Local energies for the three-state quantum Potts model on the complete bipartite graph of 2 + 3 sites

The bonds ⟨ij⟩ are 1–3, 1–4, 1–5, 2–3, 2–4, 2–5. Each site has one of three colours. A bond with equal colours has energy J, and each change of one site's colour has amplitude −h. Enclose the lowest eigenvalue E₀ for
  (a) J = 4; h = 1
  (b) J = −2; h = 3

Bounds are rounded outwards (lower ones down, upper ones up). Percentages come from the rounded numbers as printed.

(a) No off-diagonal element is positive, so by Perron–Frobenius some ground state is nonnegative and has every symmetry. Up to the site permutations (3 4 5), (1 2) and (3 4), and renaming the colours, the amplitudes (with their weights) are ψ₁ on AAAAA (3), ψ₂ on AAAAB (18), ψ₃ on AAABB (18), ψ₄ on AAABC (18), ψ₅ on AABBB (6), ψ₆ on AABBC (18), ψ₇ on ABAAA (12), ψ₈ on ABAAB (36), ψ₉ on ABAAC (36), ψ₁₀ on ABABC (36), ψ₁₁ on ABACC (36), ψ₁₂ on ABCCC (6). The weight w counts the configurations that share an amplitude. H is symmetric for the squared norm Σ wψ², and ⟨H⟩ = Σ wψ(Hψ)/Σ wψ². On the amplitudes, H acts as
  (Hψ)₁ = 24ψ₁ − 6ψ₂ − 4ψ₇
  (Hψ)₂ = −ψ₁ + 15ψ₂ − 2ψ₃ − 2ψ₄ − 2ψ₈ − 2ψ₉
  (Hψ)₃ = −2ψ₂ + 8ψ₃ − 2ψ₄ − ψ₅ − ψ₆ − 2ψ₈ − 2ψ₁₁
  (Hψ)₄ = −2ψ₂ − 2ψ₃ + 8ψ₄ − 2ψ₆ − 4ψ₁₀
  (Hψ)₅ = −3ψ₃ − 3ψ₆ − 2ψ₇ − 2ψ₁₂
  (Hψ)₆ = −ψ₃ − 2ψ₄ − ψ₅ − 2ψ₆ − 2ψ₉ − 2ψ₁₁
  (Hψ)₇ = −ψ₁ − ψ₅ + 11ψ₇ − 3ψ₈ − 3ψ₉ − ψ₁₂
  (Hψ)₈ = −ψ₂ − ψ₃ − ψ₇ + 10ψ₈ − 2ψ₉ − 2ψ₁₀ − ψ₁₁
  (Hψ)₉ = −ψ₂ − ψ₆ − ψ₇ − 2ψ₈ + 8ψ₉ − 2ψ₁₀ − 3ψ₁₁
  (Hψ)₁₀ = −2ψ₄ − 2ψ₈ − 2ψ₉ + 6ψ₁₀ − 2ψ₁₁
  (Hψ)₁₁ = −ψ₃ − ψ₆ − ψ₈ − 3ψ₉ − 2ψ₁₀ + 3ψ₁₁ − ψ₁₂
  (Hψ)₁₂ = −2ψ₅ − 2ψ₇ − 6ψ₁₁
The row sums are 14, 6, −2, −2, −10, −10, 2, 2, −2, −2, −6, −10, so E₀ ≥ −10 (Gershgorin).

For any positive ψ, the lowest level is a weighted average of the entry-by-entry ratios Hψ/ψ, as the overlap of ψ with that nonnegative ground state shows. So the least ratio is a lower bound (Barta), while ⟨H⟩ is an upper bound. ψ = (1, 1, 2, 2, 6, 5, 2, 1, 2, 2, 3, 6) gives Hψ = (10, 0, −9, −8, −37, −32, 0, −6, −7, −4, −15, −34), with ratios of about 10, 0, −4.5, −4, −6.17, −6.4, 0, −6, −3.5, −2, −5, −5.67. The least gives E₀ ≥ −32/5 = −6.4, and ⟨H⟩ = (30 − 324 − 288 − 1332 − 2880 − 216 − 504 − 288 − 1620 − 1224)/(3 + 18 + 72 + 72 + 216 + 450 + 48 + 36 + 144 + 144 + 324 + 216) = −2882/581 ≤ −4.9604.

ψ = (1, 2, 6, 5, 20, 17, 4, 3, 5, 4, 8, 17) gives Hψ = (−4, −9, −25, −26, −111, −96, −18, −8, −21, −18, −42, −96), with ratios of about −4, −4.5, −4.17, −5.2, −5.55, −5.65, −4.5, −2.67, −4.2, −4.5, −5.25, −5.65. The least gives E₀ ≥ −96/17 ≥ −5.6471, and ⟨H⟩ = (−12 − 324 − 2700 − 2340 − 13320 − 29376 − 864 − 864 − 3780 − 2592 − 12096 − 9792)/(3 + 72 + 648 + 450 + 2400 + 5202 + 192 + 324 + 900 + 576 + 2304 + 1734) = −5204/987 ≤ −5.2725.

Hence −5.6471 ≤ E₀ ≤ −5.2725, a gap of 7.1% of the trial energy's depth below the best unsymmetrized configuration (at 0). Numerically (uncertified) E₀ ≈ −5.3225, so the lower bound has 87% of the slack.

(b) Now
  (Hψ)₁ = −12ψ₁ − 18ψ₂ − 12ψ₇
  (Hψ)₂ = −3ψ₁ − 11ψ₂ − 6ψ₃ − 6ψ₄ − 6ψ₈ − 6ψ₉
  (Hψ)₃ = −6ψ₂ − 4ψ₃ − 6ψ₄ − 3ψ₅ − 3ψ₆ − 6ψ₈ − 6ψ₁₁
  (Hψ)₄ = −6ψ₂ − 6ψ₃ − 4ψ₄ − 6ψ₆ − 12ψ₁₀
  (Hψ)₅ = −9ψ₃ − 9ψ₆ − 6ψ₇ − 6ψ₁₂
  (Hψ)₆ = −3ψ₃ − 6ψ₄ − 3ψ₅ − 6ψ₆ − 6ψ₉ − 6ψ₁₁
  (Hψ)₇ = −3ψ₁ − 3ψ₅ − 9ψ₇ − 9ψ₈ − 9ψ₉ − 3ψ₁₂
  (Hψ)₈ = −3ψ₂ − 3ψ₃ − 3ψ₇ − 12ψ₈ − 6ψ₉ − 6ψ₁₀ − 3ψ₁₁
  (Hψ)₉ = −3ψ₂ − 3ψ₆ − 3ψ₇ − 6ψ₈ − 4ψ₉ − 6ψ₁₀ − 9ψ₁₁
  (Hψ)₁₀ = −6ψ₄ − 6ψ₈ − 6ψ₉ − 10ψ₁₀ − 6ψ₁₁
  (Hψ)₁₁ = −3ψ₃ − 3ψ₆ − 3ψ₈ − 9ψ₉ − 6ψ₁₀ − 5ψ₁₁ − 3ψ₁₂
  (Hψ)₁₂ = −6ψ₅ − 6ψ₇ − 18ψ₁₁
The row sums are −42, −38, −34, −34, −30, −30, −36, −36, −34, −34, −32, −30, so E₀ ≥ −42.

ψ = (6, 5, 4, 4, 3, 3, 4, 4, 4, 4, 4, 4) gives Hψ = (−210, −169, −136, −136, −111, −111, −147, −147, −136, −136, −125, −114), with ratios −35, −33.8, −34, −34, −37, −37, −36.75, −36.75, −34, −34, −31.25, −28.5. The least gives E₀ ≥ −37, and ⟨H⟩ = (−3780 − 15210 − 9792 − 9792 − 1998 − 5994 − 7056 − 21168 − 19584 − 19584 − 18000 − 2736)/(108 + 450 + 288 + 288 + 54 + 162 + 192 + 576 + 576 + 576 + 576 + 96) = −7483/219 ≤ −34.1689.

ψ = (16, 13, 10, 10, 8, 8, 11, 11, 10, 10, 9, 8) gives Hψ = (−558, −437, −346, −346, −276, −276, −384, −381, −343, −340, −306, −276), with ratios of about −34.875, −33.62, −34.6, −34.6, −34.5, −34.5, −34.91, −34.64, −34.3, −34, −34, −34.5. The least gives E₀ ≥ −384/11 ≥ −34.9091, and ⟨H⟩ = (−26784 − 102258 − 62280 − 62280 − 13248 − 39744 − 50688 − 150876 − 123480 − 122400 − 99144 − 13248)/(768 + 3042 + 1800 + 1800 + 384 + 1152 + 1452 + 4356 + 3600 + 3600 + 2916 + 384) ≤ −34.3086.

Hence −34.9091 ≤ E₀ ≤ −34.3086, a gap of 2.7% of the trial energy's depth below the best unsymmetrized configuration (at −12). Numerically E₀ ≈ −34.3139, so the lower bound has over 99% of the slack.